Choosing N-representability conditions beyond P, Q and G: 7 electrons in 6 orbitals of the radical [CH]=C([SiH3])CN with its C2–Si bond stretched to 4.05 Å

The radical C₃H₈NSi (SMILES [CH]=C([SiH3])CN, with its heavy atoms numbered from the left), with its C2–Si bond stretched from 1.94 to 4.05 Å. Bond lengths in Å: C1–C2 1.28. We keep 7 electrons in 6 atom-centred combinations of ROHF/6-31G orbitals of the doublet, and freeze the other 40. They are 1 = p(C1), 2 = sp(C2), 3 = sp(N), 4 = p′(C1), 5 = p(C2), 6 = sp(Si).

H = Σ h_pq E_pq + ½ Σ (pq|rs)(E_pq E_rs − δ_qr E_ps), where E_pq = a_p†a_q + b_p†b_q, and a and b annihilate up and down electrons. Our bounds are for this finite model, defined by these rounded integrals, with h_pq = h_qp, (pq|rs) = (qp|rs) = (rs|pq) and all others zero. Repulsion integrals under 2 were replaced by their mean field. All energies are in millihartree.
h11 = −1949, h22 = −2164, h33 = −2047, h44 = −1925, h55 = −2101, h66 = −1180, h12 = −121, h14 = −5, h15 = 6, h16 = 4, h24 = 2, h25 = 5, h26 = −18, h34 = −1, h35 = 5, h36 = −14, h45 = −139, h46 = 1, h56 = −3
(11|11) = 631, (11|22) = 324, (11|33) = 146, (11|44) = 547, (11|55) = 328, (11|66) = 116, (22|22) = 655, (22|33) = 222, (22|44) = 322, (22|55) = 563, (22|66) = 167, (33|33) = 715, (33|44) = 146, (33|55) = 218, (33|66) = 155, (44|44) = 609, (44|55) = 337, (44|66) = 118, (55|55) = 631, (55|66) = 150, (66|66) = 400
(12|12) = 5, (14|14) = 37, (15|15) = 3, (24|24) = 3, (25|25) = 42, (45|45) = 6
(11|12) = −12, (11|14) = 2, (11|23) = −2, (11|26) = −2, (11|35) = 2, (11|45) = −12, (22|12) = −15, (22|23) = −5, (22|26) = −4, (22|35) = 2, (22|36) = 2, (22|45) = −13, (33|12) = −2, (33|15) = −2, (33|23) = −3, (33|25) = −5, (33|26) = 2, (33|34) = −2, (33|45) = −3, (44|12) = −12, (44|14) = 2, (44|23) = −2, (44|26) = −2, (44|35) = 2, (44|45) = −11, (55|12) = −14, (55|23) = −3, (55|25) = 2, (55|26) = −4, (55|35) = 3, (55|45) = −12, (66|25) = 2, (66|26) = −2, (66|36) = −3
(12|45) = 3, (14|15) = −2, (14|24) = 3, (14|25) = 2, (15|25) = 3, (24|25) = −3, (25|35) = −2

How cheaply can we bound the energy E of the lowest doublet to within 0.5? The variational 2-RDM (two-electron reduced density matrix) lower bound, or bootstrap, is a semidefinite program. Its unknowns are the one- and two-body moments (expectation values), and it minimizes ⟨H⟩ under conditions that the true state meets. The moments that it finds, the minimizer, need not be those of any state. They can be taken real, and averaged over spin rotations. For an open shell, averaging over rotations makes the program smaller but the bound weaker. We start with the sum rules ⟨N⟩ = 7, ⟨E_pq N⟩ = 7⟨E_pq⟩ and ⟨S²⟩ = ¾, and with ⟨O†O⟩ ≥ 0 for every O that removes two electrons (the P condition), adds two (Q) or moves one (G). At each step we try further conditions, going on to larger ones, up to a limit, if none gains much. We shortlist them by their results, and from that list keep the cheapest that meets the target, or else the cheapest that gains at least half as much as the best.

For orbital 1, say, α1 = a1†a1, β1 = b1†b1, α1′ = 1 − α1, n1 = E11, m1 = 2 − n1, q1 = n1 − 1, S1 is its spin, and s1 projects on single occupation. A configuration lists the number of electrons in each orbital. The upper bound comes from a trial state, here the lowest doublet eigenvector, at −8455.75. Its main configurations, with their weights rounded down, are 112111 45.0%, 112201 12.0%, 112021 9.6%, 022111 9.5%, 202111 9.1%, 022201 6.6%. Numbers are computed in floating point unless they are called proved. Proved bounds are rounded outwards. Unproved energies and gains can be off by 1 in their last digit, as we round them so that they add up. Working uses the printed numbers, an expectation value given without working uses the unrounded moments, and a 0 may be a small number rounded.

Step 1. P, Q and G give −8459.85, which leaves a gap of 4.10. We show a few of the moments, rounded, in units of 10⁻⁴. We mostly pick ones that differ a lot from the trial state's, or that a test below depends on.
moment | meaning | trial state | minimizer
s5 | p(C2) singly occupied | 6417 | 6507
S1·S2 | spin correlation of p(C1) and sp(C2) | −4957 | −5030
S1·S6 | spin correlation of p(C1) and sp(Si) | 63 | 692
S2·S6 | spin correlation of sp(C2) and sp(Si) | −65 | −897
S5·S6 | spin correlation of p(C2) and sp(Si) | −12 | 695
E62 | an electron from sp(C2) to sp(Si) | 595 | 742
E52² | a pair from sp(C2) to p(C2) | −275 | −423
Against the trial state, the minimizer changes the terms of H that move no electrons by −8.0. Among the others, it saves most on moving an electron from sp(C2) to sp(Si) (−0.7), then a pair from sp(C2) to p(C2) (−0.6), then a pair from p(C1) to p′(C1) (−0.4).

Erdahl's T1 condition is ⟨O†O + OO†⟩ ≥ 0 for any sum O of products of three annihilators. The three-body terms cancel. T2 is like T1, but for products of a creator followed by two annihilators. The negative eigenvalues of the whole T1 matrix, over spin orbitals, add up to −2351 in those units, with most weight on products of the orbitals 456 (17%), 126 (14%), 156 (10%) and 246 (6%). Those of T2 add up to −9787, led by 6†45 (4%), 2†12 (4%), 2†15 (4%) and 1†24 (4%).

To find the numbered tests, we scan thousands of simple inequalities at the minimizer, and pick a few that it breaks, favouring short ones with a large estimated gain.

(1) This tests the amplitude for moving a pair from sp(C2) to p(C2) with the T1 operators u = a4a5b5 and v = a2b2a4, writing (u,v) for ⟨u†v + vu†⟩.
(u,u) = ⟨α4α5β5 + α4′α5′β5′⟩ = ⟨½ − ½ s5 + ½ q4q5⟩ = 5000 − ½(6507) + ½(−3487) = 3
(v,v) = ⟨α2β2α4 + α2′β2′α4′⟩ = ⟨½ − ½ s2 + ½ q2q4⟩ = 5000 − ½(6800) + ½(1055) = 2127.5
(u,v) = ⟨a5†b5†b2a2⟩ = ⟨½ E52²⟩ = ½(−423) = −211.5
For O = 13u + v, (O,O) = 169(3) + 2127.5 + 26(−211.5) = −2864.5, which is impossible. The trial state gives 1723. Mixing in 2864.5/4587.5 ≈ 62% of the trial state would repair it, so alone it can close at most that much of the gap.

(2) An odd number of electrons in p(C1), sp(C2) and sp(Si) leaves a net spin. With Y = q1 + q2 + q6 and T = S1 + S2 + S6, Y + 2Tz is odd, so its square is at least 1, and averaging over rotations gives 3Y² + 4T² ≥ 3.
⟨Y²⟩ = ⟨3 − s1 − s2 − s6 + 2 q1q2 + 2 q1q6 + 2 q2q6⟩ = 30000 − 6822 − 6800 − 9938 + 2(−3163) + 2(−12) + 2(−34) = 22
⟨T²⟩ = ⟨¾ s1 + ¾ s2 + ¾ s6 + 2 S1·S2 + 2 S1·S6 + 2 S2·S6⟩ = ¾(6822) + ¾(6800) + ¾(9938) + 2(−5030) + 2(692) + 2(−897) = 7200
⟨3Y² + 4T² − 3⟩ = 3(22) + 4(7200) − 30000 = −1134, which is impossible. The trial state gives 692. So alone it can close at most 1134/1826 ≈ 62% of the gap.

T2′ extends T2 by letting each of its two squares add its own single annihilators, on any of the same orbitals, to O. Braces limit O to some orbitals. Three sets in braces give the orbitals for each of O's three factors. Doublet or quartet limits O to that spin. We can ask that a few orbitals have a positive reduced density matrix, with only the electron numbers and spins that the other orbitals can complete. Its higher moments are new unknowns, shared with any other condition on those orbitals.
A condition's cost is its number of Lagrange multipliers: one for an equation or inequality, and r(r + 1)/2 for each spin block with r rows, which makes 2034 for P, Q and G. Its least eigenvalue is that of its matrix at the current minimizer, in the moments' units, with a row for each distinct product of operators. Its gain is the rise in the bound when we add it and solve again. A density matrix has a row for each allowed state. Higher moments are chosen to make the least eigenvalue as large as possible, even where kept conditions share them.
To search for good orbitals for a type of condition, we estimate the gains of many choices, solve with up to three of the most promising, and list the best. Other candidates may just take the orbitals of a numbered test. In all we solve with 16 conditions, and list 8.
condition | cost | least eigenvalue | gain
(2) alone | 1 | – | 0.02
(1) alone | 1 | – | 0.11
T2 on {1,2}†{4,5}{4,5} | 39 | −43 | 0.31
T2 on {1,2} | 39 | 18 | 0.00
quartet T1 on {1,2,4,5,6} | 55 | −59 | 0.17
quartet T2 on {1,2}†{1,4,5}{2,4,5} | 78 | −49 | 0.52
T2′ on {1,2} | 81 | 5.7 | 0.00
density matrix of {2,4,5} | 104 | −6.5 | 1.05
We keep the density matrix of {2,4,5}, and the gap falls to 3.05.

Step 2.
moment | meaning | trial state | minimizer
S2·S6 | spin correlation of sp(C2) and sp(Si) | −65 | −478
S5·S6 | spin correlation of p(C2) and sp(Si) | −12 | 241
E53 | an electron from sp(N) to p(C2) | −287 | −380
E62 | an electron from sp(C2) to sp(Si) | 595 | 754
E62E56 | electrons from sp(C2) to sp(Si) and from sp(Si) to p(C2) | 26 | 623

The negative eigenvalues of T1 add up to −2132, led by 126 (21%), 456 (19%), 156 (7%) and 246 (6%). Those of T2 add up to −7722, led by 6†12 (6%), 6†45 (5%), 2†26 (4%) and 1†16 (4%).

(3) This tests the amplitude for moving an electron from sp(C2) to p(C2) with the T2 operators u = a6†a4a5 and v = b6†b2a4.
(u,u) = ⟨α4α5α6′ + α4′α5′α6⟩ = ⟨¼ + ¼ q4q5 − ¼ q4q6 − ¼ q5q6 + ⅓ S4·S5 − ⅓ S4·S6 − ⅓ S5·S6⟩ = 2500 + ¼(−3528) − ¼(20) − ¼(−25) + ⅓(−4762) − ⅓(58) − ⅓(241) ≈ −68, which is already impossible
(v,v) = ⟨β2α4β6′ + β2′α4′β6⟩ = ⟨¼ + ¼ q2q4 − ¼ q2q6 − ¼ q4q6 − ⅓ S2·S4 − ⅓ S2·S6 + ⅓ S4·S6⟩ = 2500 + ¼(1013) − ¼(−23) − ¼(20) − ⅓(−508) − ⅓(−478) + ⅓(58) = 3102
(u,v) = ⟨−a5†b6†b2a6⟩ = ⟨−⅙ E52 − ⅙ E52q6 − ⅓ E62E56⟩ = −⅙(−16) − ⅙(−8) − ⅓(623) ≈ −204
For O = 15u + v, (O,O) = 225(−68) + 3102 + 30(−204) = −18318, which is impossible. The trial state gives 9524. So alone it can close at most 18318/27842 ≈ 66% of the gap.

We solve with 20 conditions, and list 8.
condition | cost | least eigenvalue | gain
(3) alone | 1 | – | 0.03
density matrix of {1,2} | 15 | 0.93 | 0.00
T2 on {1,2} | 39 | 28 | 0.00
quartet T1 on {1,2,4,5,6} | 55 | −97 | 0.23
quartet T2 on {1,2}†{1,4,5}{2,4,5} | 78 | −28 | 0.26
T2′ on {1,2} | 81 | 11 | 0.00
T1 on {1,2,4,5} | 220 | −50 | 0.81
T2 on {1,2,4,6}†{4}{1,2,5} | 378 | −204 | 0.22
The last addition has raised the gain of quartet T1 on {1,2,4,5,6} from 0.17 to 0.23. We keep T1 on {1,2,4,5}, and the gap falls to 2.24.

Step 3.
moment | meaning | trial state | minimizer
S2·S6 | spin correlation of sp(C2) and sp(Si) | −65 | −465
S4·S6 | spin correlation of p′(C1) and sp(Si) | 12 | 219
E53 | an electron from sp(N) to p(C2) | −287 | −381
E62 | an electron from sp(C2) to sp(Si) | 595 | 819
E21E62 | electrons from p(C1) to sp(C2) and from sp(C2) to sp(Si) | 594 | 920

The negative eigenvalues of T1 add up to −1650, led by 126 (28%), 456 (26%), 156 (8%) and 246 (8%). Those of T2 add up to −5881, led by 6†12 (8%), 6†45 (7%), 2†26 (5%) and 1†16 (5%).

(4) This tests the amplitude for moving an electron from p(C1) to sp(Si) with the T2 operators u = b6†a1a2 and v = b1†a1a2.
(u,u) = ⟨α1α2β6′ + α1′α2′β6⟩ = ⟨¼ + ¼ q1q2 − ¼ q1q6 − ¼ q2q6 + ⅓ S1·S2 + ⅓ S1·S6 + ⅓ S2·S6⟩ = 2500 + ¼(−3190) − ¼(−23) − ¼(−30) + ⅓(−4984) + ⅓(117) + ⅓(−465) ≈ −62, which is already impossible
(v,v) = ⟨α1β1′α2 + α1′β1α2′⟩ = ⟨½ s1 + ⅔ S1·S2⟩ = ½(6760) + ⅔(−4984) ≈ 57
(u,v) = ⟨b6†b1 − b6†b1α1 − b6†b1α2⟩ = ⟨−⅓ E61 + ½ E61m1 − ⅓ E61q2 − ⅙ E21E62⟩ = −⅓(−62) + ½(29) − ⅓(−272) − ⅙(920) = −27.5
For O = 3u + v, (O,O) = 9(−62) + 57 + 6(−27.5) = −666, which is impossible. The trial state gives 456.

We solve with 18 conditions, and list 8.
condition | cost | least eigenvalue | gain
(4) with any coefficients | 3 | −68 | 0.02
T2 on {1,6}†{1}{2} | 13 | −68 | 0.02
T2 on {1,2} | 39 | 53 | 0.00
quartet T2 on {1,2,6} | 45 | −176 | 0.04
quartet T1 on {1,2,4,5,6} | 55 | −101 | 0.09
quartet T2 on {1,2}†{1,4,5}{2,4,5} | 78 | 1.5 | 0.00
T2′ on {1,2} | 81 | 11 | 0.00
density matrix of {1,2,4} | 104 | −1.3 | 0.89
The last addition has cut the gain of quartet T2 on {1,2}†{1,4,5}{2,4,5} from 0.26 to 0.00. We keep the density matrix of {1,2,4}, and the gap falls to 1.35.

Step 4.
moment | meaning | trial state | minimizer
S2·S6 | spin correlation of sp(C2) and sp(Si) | −65 | −585
S5·S6 | spin correlation of p(C2) and sp(Si) | −12 | 269
E53 | an electron from sp(N) to p(C2) | −287 | −398
E62 | an electron from sp(C2) to sp(Si) | 595 | 780
E42E64 | electrons from sp(C2) to p′(C1) and from p′(C1) to sp(Si) | −305 | −460
Against the trial state, the minimizer changes the terms of H that move no electrons by −1.69. Among the others, it saves most on moving an electron from sp(C2) to sp(Si) (−0.95), then an electron from sp(N) to p(C2) (−0.30).

The negative eigenvalues of T1 add up to −1496, led by 456 (26%), 126 (25%), 156 (8%) and 246 (7%). Those of T2 add up to −5658, led by 6†12 (7%), 6†45 (7%), 2†26 (5%) and 1†16 (5%).

(5) This tests the amplitude for moving an electron from sp(C2) to sp(Si) with the T1 operators u = a4a5b6, v = a2a6b6 and w = b2a4a5.
(u,u) = ⟨α4α5β6 + α4′α5′β6′⟩ = ⟨¼ + ¼ q4q5 + ¼ q4q6 + ¼ q5q6 + ⅓ S4·S5 − ⅓ S4·S6 − ⅓ S5·S6⟩ = −68, which is already impossible
(v,v) = ⟨α2α6β6 + α2′α6′β6′⟩ = ⟨½ − ½ s6 + ½ q2q6⟩ = 26
(w,w) = ⟨β2α4α5 + β2′α4′α5′⟩ = ⟨¼ + ¼ q2q4 + ¼ q2q5 + ¼ q4q5 − ⅓ S2·S4 − ⅓ S2·S5 + ⅓ S4·S5⟩ = 45
(u,v) = ⟨a2†a6†a5a4⟩ = ⟨⅙ E24E65 − ⅙ E64E25⟩ = −19
(u,w) = ⟨−b6†b2 + b6†b2α4 + b6†b2α5⟩ = ⟨⅙ E62 + ⅓ E62q4 + ⅓ E62q5 + ⅙ E42E64 + ⅙ E52E65⟩ = −25
(v,w) = 0
For O = 3u + v + w, (O,O) = 9(−68) + 26 + 45 + 6(−19) + 6(−25) + 2(0) = −805, which is impossible. The trial state gives 325.

We solve with 12 conditions, and list 8.
condition | cost | least eigenvalue | gain
T2 on {6}†{2}{1,6} | 13 | −72 | 0.02
quartet T1 on {1,2,4,5,6} | 55 | −87 | 0.10
quartet T2 on {1,2,4,6}†{1,4}{2,4} | 78 | −60 | 0.02
T2′ on {1,2} | 81 | 9.7 | 0.00
T1 on {2,4}{4,6}{5,6} | 88 | −185 | 0.05
density matrix of {1,4,5} | 104 | −0.82 | 0.43
T1 on {2,4,5,6} | 220 | −190 | 0.05
density matrices of {1,2,6}, {1,4,5} and {4,5,6} | 312 | −17 | 0.73
We keep the density matrix of {1,4,5}, and the gap falls to 0.92.

Step 5.
moment | meaning | trial state | minimizer
S2·S6 | spin correlation of sp(C2) and sp(Si) | −65 | −568
S4·S6 | spin correlation of p′(C1) and sp(Si) | 12 | 163
S5·S6 | spin correlation of p(C2) and sp(Si) | −12 | 158
E53 | an electron from sp(N) to p(C2) | −287 | −372
E62 | an electron from sp(C2) to sp(Si) | 595 | 770

The negative eigenvalues of T1 add up to −1656, led by 126 (27%), 456 (25%), 156 (8%) and 246 (7%). Those of T2 add up to −5779, led by 6†12 (8%), 6†45 (7%), 2†26 (6%) and 1†16 (5%).

(6) This tests the amplitude for moving an electron from sp(C2) to sp(Si) with the T1 operators u = a4a5b6 and v = b2a4a5.
(u,u) = ⟨α4α5β6 + α4′α5′β6′⟩ = ⟨¼ + ¼ q4q5 + ¼ q4q6 + ¼ q5q6 + ⅓ S4·S5 − ⅓ S4·S6 − ⅓ S5·S6⟩ = 2500 + ¼(−3535) + ¼(−9) + ¼(2) + ⅓(−4751) − ⅓(163) − ⅓(158) ≈ −76, which is already impossible
(v,v) = ⟨β2α4α5 + β2′α4′α5′⟩ = ⟨¼ + ¼ q2q4 + ¼ q2q5 + ¼ q4q5 − ⅓ S2·S4 − ⅓ S2·S5 + ⅓ S4·S5⟩ = 2500 + ¼(973) + ¼(−1001) + ¼(−3535) − ⅓(−483) − ⅓(426) + ⅓(−4751) ≈ 45
(u,v) = ⟨−b6†b2 + b6†b2α4 + b6†b2α5⟩ = ⟨⅙ E62 + ⅓ E62q4 + ⅓ E62q5 + ⅙ E42E64 + ⅙ E52E65⟩ = ⅙(770) + ⅓(−192) + ⅓(116) + ⅙(−279) + ⅙(−519) = −30
For O = 5u + v, (O,O) = 25(−76) + 45 + 10(−30) = −2155, which is impossible. The trial state gives 785.

We solve with 12 conditions, and list 6.
condition | cost | least eigenvalue | gain
T2 on {1,2} | 39 | 46 | 0.00
T2′ on {1,2} | 81 | 11 | 0.00
density matrix of {1,2,6} | 104 | −11 | 0.28
quartet T1 | 210 | −97 | 0.19
T1 on {2,4,5,6} | 220 | −202 | 0.06
density matrices of {1,2,6}, {1,4,5} and {4,5,6} | 312 | −18 | 0.30
We keep the density matrix of {1,2,6}, and the gap falls to 0.64.

Step 6.
moment | meaning | trial state | minimizer
S1·S6 | spin correlation of p(C1) and sp(Si) | 63 | 395
S2·S6 | spin correlation of sp(C2) and sp(Si) | −65 | −459
S4·S6 | spin correlation of p′(C1) and sp(Si) | 12 | 89
E53 | an electron from sp(N) to p(C2) | −287 | −338
E62 | an electron from sp(C2) to sp(Si) | 595 | 715

The negative eigenvalues of T1 add up to −1004, led by 456 (22%), 126 (20%), 156 (12%) and 246 (11%). Those of T2 add up to −3696, led by 6†45 (6%), 6†12 (6%), 1†16 (4%) and 5†56 (4%).

(7) This tests the amplitude for moving two electrons from p(C1) and sp(C2) to p′(C1) and p(C2) with the T1 operators u = a4a5b6, v = a1a2b6 and w = a1b2a6.
(u,u) = ⟨α4α5β6 + α4′α5′β6′⟩ = ⟨¼ + ¼ q4q5 + ¼ q4q6 + ¼ q5q6 + ⅓ S4·S5 − ⅓ S4·S6 − ⅓ S5·S6⟩ = 11
(v,v) = ⟨α1α2β6 + α1′α2′β6′⟩ = ⟨¼ + ¼ q1q2 + ¼ q1q6 + ¼ q2q6 + ⅓ S1·S2 − ⅓ S1·S6 − ⅓ S2·S6⟩ = 50
(w,w) = ⟨α1β2α6 + α1′β2′α6′⟩ = ⟨¼ + ¼ q1q2 + ¼ q1q6 + ¼ q2q6 − ⅓ S1·S2 + ⅓ S1·S6 − ⅓ S2·S6⟩ = 3618
(u,v) = ⟨a4†a5†a2a1⟩ = ⟨⅙ E41E52 − ⅙ E51E42⟩ = −25
(u,w) = 0
(v,w) = ⟨−a2†b6†b2a6⟩ = ⟨⅔ S2·S6⟩ = −306
For O = 17u + 13v + w, (O,O) = 289(11) + 169(50) + 3618 + 442(−25) + 34(0) + 26(−306) = −3759, which is impossible. The trial state gives 4892. So alone it can close at most 3759/8651 ≈ 43% of the gap.

The Brillouin conditions are ⟨[H, E_pq]⟩ = 0, which holds in any eigenstate.
We solve with 20 conditions, and list 10.
condition | cost | least eigenvalue | gain
(7) alone | 1 | – | 0.03
Brillouin conditions | 15 | – | 0.05
T2 on {1,2} | 39 | 48 | 0.00
T2′ on {1,2} | 81 | 13 | 0.00
T2 on {6}†{3,4}{2,5,6} | 99 | −22 | 0.02
quartet T2 on {1,2,4,5,6}†{1,5}{4,5} | 120 | −2.2 | 0.00
density matrices of {1,2,6}, {1,4,5} and {4,5,6} | 312 | −6.1 | 0.02
T2′ on {4,5,6} | 606 | −57 | 0.01
T1 on {1,2,4,5,6} | 875 | −146 | 0.23
T2′ on {1,2,4,5}†{4,5}{2,4,5} | 898 | −5.7 | 0.05
We keep T1 on {1,2,4,5,6}, and the gap falls to 0.41.

These six additions cost 1511, and meet the target. Leaving out each addition in turn would lose 0.12, 0.00, 1.07, 0.23, 0.06 and 0.23. So T1 on {1,2,4,5}, the costliest that the target can spare, could now be dropped, which would save 220 and leave a gap of 0.41. For comparison, P, Q and G would leave 1.98 with all of T1 at a cost of 2695, or 0.85 with all of T2′ at a cost of 30201.

For the member of the multiplet with Sz = S, which S₊ annihilates, instead of the average over rotations, P, Q and G alone would cost 5772 and leave an energy gap of 3.51.

For the conditions that we kept, the Lagrange multipliers write H as a constant plus terms with nonnegative expectation values (a sum-of-squares certificate, too long to print). Rounding them and the trial state, checking in exact arithmetic and rounding the result outwards proves −8456.16 ≤ E ≤ −8455.75.
Evaluating the certificate in the trial state shows where the remaining gap is, rounded so as to add up: 0.05 in P, 0.04 in Q, 0.09 in G, 0.04 in the density matrix of {2,4,5}, 0.02 in the density matrix of {1,2,4}, 0.03 in the density matrix of {1,4,5}, 0.02 in the density matrix of {1,2,6} and 0.12 in T1 on {1,2,4,5,6}. The other condition has under 0.01.